Lower bounds from smaller clusters, for a negative biexciton with hole masses 10 and 1 and electron masses 3, 1.5 and 1 in a plane

Five point charges move in a continuous plane, with H = Σ pᵢ²/2mᵢ + Σᵢ<ⱼ qᵢqⱼ/rᵢⱼ and ħ = 1. Particles 1 to 5 have charges +1, −1, −1, +1, −1 and masses 10, 3, 1.5, 1, 1. E is the bottom of the spectrum, at zero total momentum. Labels such as 12 name groups of particles. Bound E by splitting H.

Bounds are rounded outwards (lower ones down, upper ones up). Gaps, and percentages of them, come from the printed numbers.

If H is split into pieces, E is at least the sum of their ground energies. An attraction −g/r with kinetic energy νk²/2, where the momentum k is conjugate to the separation, has the ground energy −2g²/ν. An isolated pair has ν = 1/mᵢ + 1/mⱼ:
attracting pairs | g | ν | energy alone
12 | 1 | 13/30 | −60/13
13 | 1 | 23/30 | −60/23
15 | 1 | 1.1 | −20/11
24 | 1 | 4/3 | −1.5
34 | 1 | 5/3 | −1.2
45 | 1 | 2 | −1

Drop the repulsions (14, 23, 25, 35) and divide each particle's kinetic energy equally among its attractions. Rounded down, the pairs get ν₁₂ = 0.2; ν₁₃ = 11/30; ν₁₅ = 8/15; ν₂₄ = 0.5; ν₃₄ = 2/3; ν₄₅ = 5/6, so E ≥ −2[1/0.2 + 1/(11/30) + 1/(8/15) + 1/0.5 + 1/(2/3) + 1/(5/6)] ≥ −28.605. Better, particle 1 gives all to 12; 2 gives all to 12; 3 gives 0.8 to 13 and 0.2 to 34; 4 gives 0.53 to 24, 0.4 to 34 and 0.07 to 45; 5 gives 0.53 to 15 and 0.47 to 45. Then ν₁₂ = 13/30; ν₁₃ = ν₃₄ = 8/15; ν₁₅ = ν₂₄ = 0.53; ν₄₅ = 0.54, and E ≥ −2[1/(13/30) + 2 × 1/(8/15) + 2 × 1/0.53 + 1/0.54] ≥ −23.367.

At zero total momentum p₁ can be eliminated, and any combination Σcₙpₙ with cⱼ − cᵢ = 1 (and c₁ = 0) is conjugate to the separation of i and j. A semidefinite program picks
k₁₂ = p₂ + 0.19p₃ + 0.382p₄ + 0.208p₅, ν₁₂ = 0.399
k₁₃ = 0.083p₂ + p₃ + 0.264p₄ + 0.124p₅, ν₁₃ = 0.602
k₁₅ = 0.056p₂ + 0.077p₃ + 0.188p₄ + p₅, ν₁₅ = 0.766
k₂₄ = −0.183p₂ + 0.122p₃ + 0.817p₄ + 0.144p₅, ν₂₄ = 0.732
k₃₄ = 0.046p₂ − 0.399p₃ + 0.601p₄ + 0.098p₅, ν₃₄ = 0.818
k₄₅ = −0.032p₂ − 0.059p₃ − 0.449p₄ + 0.551p₅, ν₄₅ = 0.93
To three decimals, Σνk² is 0.433p₂² + 0.765p₃² + 1.099p₄² + 1.098p₅² + 0.199p₂·p₃ + 0.2p₂·p₄ + 0.2p₂·p₅ + 0.201p₃·p₄ + 0.2p₃·p₅ + 0.199p₄·p₅, and twice the kinetic energy is 0.433p₂² + 0.767p₃² + 1.1p₄² + 1.1p₅² + 0.2p₂·p₃ + 0.2p₂·p₄ + 0.2p₂·p₅ + 0.2p₃·p₄ + 0.2p₃·p₅ + 0.2p₄·p₅. Unrounded, the latter minus the former is positive semidefinite. So E ≥ −2[1/0.399 + 1/0.602 + 1/0.766 + 1/0.732 + 1/0.818 + 1/0.93] ≥ −18.274.

A triple can also keep part of a repulsion. Each takes a positive part of the kinetic form, which fixes its three ν (rounded here, with their shares of the isolated values; the rest of each is spent in triples that lack that pair). Its energy is at least inf (hφ)/φ for its Hamiltonian h and any φ > 0 (Barta). Here log φ is a polynomial of 255 terms in compactified distances, and Bernstein expansions verify the infimum. With optimized shares:
123: potential −0.4/r₁₂ − 0.63/r₁₃ + 0.65/r₂₃, with ν₁₂ = 0.1647 (38%), ν₁₃ = 0.4045 (53%), ν₂₃ = 0.3081 (31%). Its pair 13 alone would have −1.962, and the triple is above −1.9935.
125: potential −0.31/r₁₂ − 0.68/r₁₅ + 0.61/r₂₅, with ν₁₂ = 0.1298 (30%), ν₁₅ = 0.5978 (54%), ν₂₅ = 0.4605 (35%). Its pair 15 alone would have −1.547, and the triple is above −1.5659.
135: potential −0.18/r₁₃ − 0.23/r₁₅ + 0.25/r₃₅, with ν₁₃ = 0.1318 (17%), ν₁₅ = 0.2120 (19%), ν₃₅ = 0.1900 (11%). Its pair 15 alone would have −0.4991, and the triple is above −0.5082.
124: potential −0.29/r₁₂ − 0.54/r₂₄ + 0.58/r₁₄, with ν₁₂ = 0.1339 (31%), ν₂₄ = 0.4539 (34%), ν₁₄ = 0.1225 (11%). Its pair 24 alone would have −1.285, and the triple is above −1.3055.
134: potential −0.19/r₁₃ − 0.26/r₃₄ + 0.3/r₁₄, with ν₁₃ = 0.1746 (23%), ν₃₄ = 0.3013 (18%), ν₁₄ = 0.0262 (2.4%). Its pair 34 alone would have −0.4487, and the triple is above −0.4619.
234: potential −0.22/r₂₄ − 0.25/r₃₄ + 0.35/r₂₃, with ν₂₄ = 0.2345 (18%), ν₃₄ = 0.3029 (18%), ν₂₃ = 0.0083 (0.83%). Its pair 34 alone would have −0.4127, and the triple is above −0.4162.
245: potential −0.24/r₂₄ − 0.33/r₄₅ + 0.39/r₂₅, with ν₂₄ = 0.2492 (19%), ν₄₅ = 0.4415 (22%), ν₂₅ = 0.0448 (3.4%). Its pair 45 alone would have −0.4933, and the triple is above −0.4998.
345: potential −0.49/r₃₄ − 0.56/r₄₅ + 0.75/r₃₅, with ν₃₄ = 0.5475 (33%), ν₄₅ = 0.7151 (36%), ν₃₅ = 0.0536 (3.2%). Its pair 45 alone would have −0.8771, and the triple is above −0.8865.
145: potential −0.09/r₁₅ − 0.11/r₄₅ + 0.12/r₁₄, with ν₁₅ = 0.1215 (11%), ν₄₅ = 0.1664 (8.3%), ν₁₄ = 0.0061 (0.55%). Its pair 45 alone would have −0.1454, and the triple is above −0.1642.
So E ≥ −1.9935 − 1.5659 − 0.5082 − 1.3055 − 0.4619 − 0.4162 − 0.4998 − 0.8865 − 0.1642 ≥ −7.802.

From above, 300 correlated Gaussians give E ≤ −5.957, in ball arithmetic. Relative to that energy:
pieces | E ≥ | gap | seconds
pairs, equal shares | −28.605 | 380% | –
pairs, tuned shares | −23.367 | 292% | –
pairs, mixed momenta | −18.274 | 207% | 0.06
triples | −7.802 | 31% | 400
Thus −7.802 ≤ E ≤ −5.957, from the row for triples. Triples close 85% of the gap that pairs leave.

The rest is uncertified. The triples' own trial energies add up to −7.696, so up to about 5.7% of their gap comes from bounding them, and the rest from the splitting. With the repulsions dropped, the best triples would give about −17.5. In the Gaussian state the repulsion is 1.25 (14), 1.33 (23), 0.846 (25) and 0.698 (35), or 33% of the pairs' gap of 12.317. Each triple's mean in that state exceeds its bound. The last column is the loss, relative to |E|, of the best splitting without that triple and its copies.
triple | mean | excess, over all copies | loss without it
123 | −1.8416 | 0.1519 | 22%
125 | −1.4371 | 0.1288 | 15%
135 | −0.2220 | 0.2862 | 2.8%
124 | −1.1565 | 0.1490 | 14%
134 | −0.2575 | 0.2044 | 3.8%
234 | −0.1398 | 0.2764 | 5.8%
245 | −0.2012 | 0.2986 | 5.6%
345 | −0.6775 | 0.2090 | 11%
145 | −0.0244 | 0.1398 | 0.61%

The relaxations' optimal ⟨1/r⟩, beside the Gaussian state's:
pairs | coupling | pairs' optimum | triples' optimum | Gaussians
12 | −1 | 10.0 | 6.1 | 8.79
13 | −1 | 6.64 | 3.3 | 1.68
14 | +1 | dropped | 1.0 | 1.25
15 | −1 | 5.22 | 2.5 | 0.939
23 | +1 | dropped | 0.88 | 1.33
24 | −1 | 5.46 | 2.6 | 1.38
25 | +1 | dropped | 0.77 | 0.846
34 | −1 | 4.89 | 2.3 | 2.05
35 | +1 | dropped | 0.65 | 0.698
45 | −1 | 4.30 | 2.0 | 1.21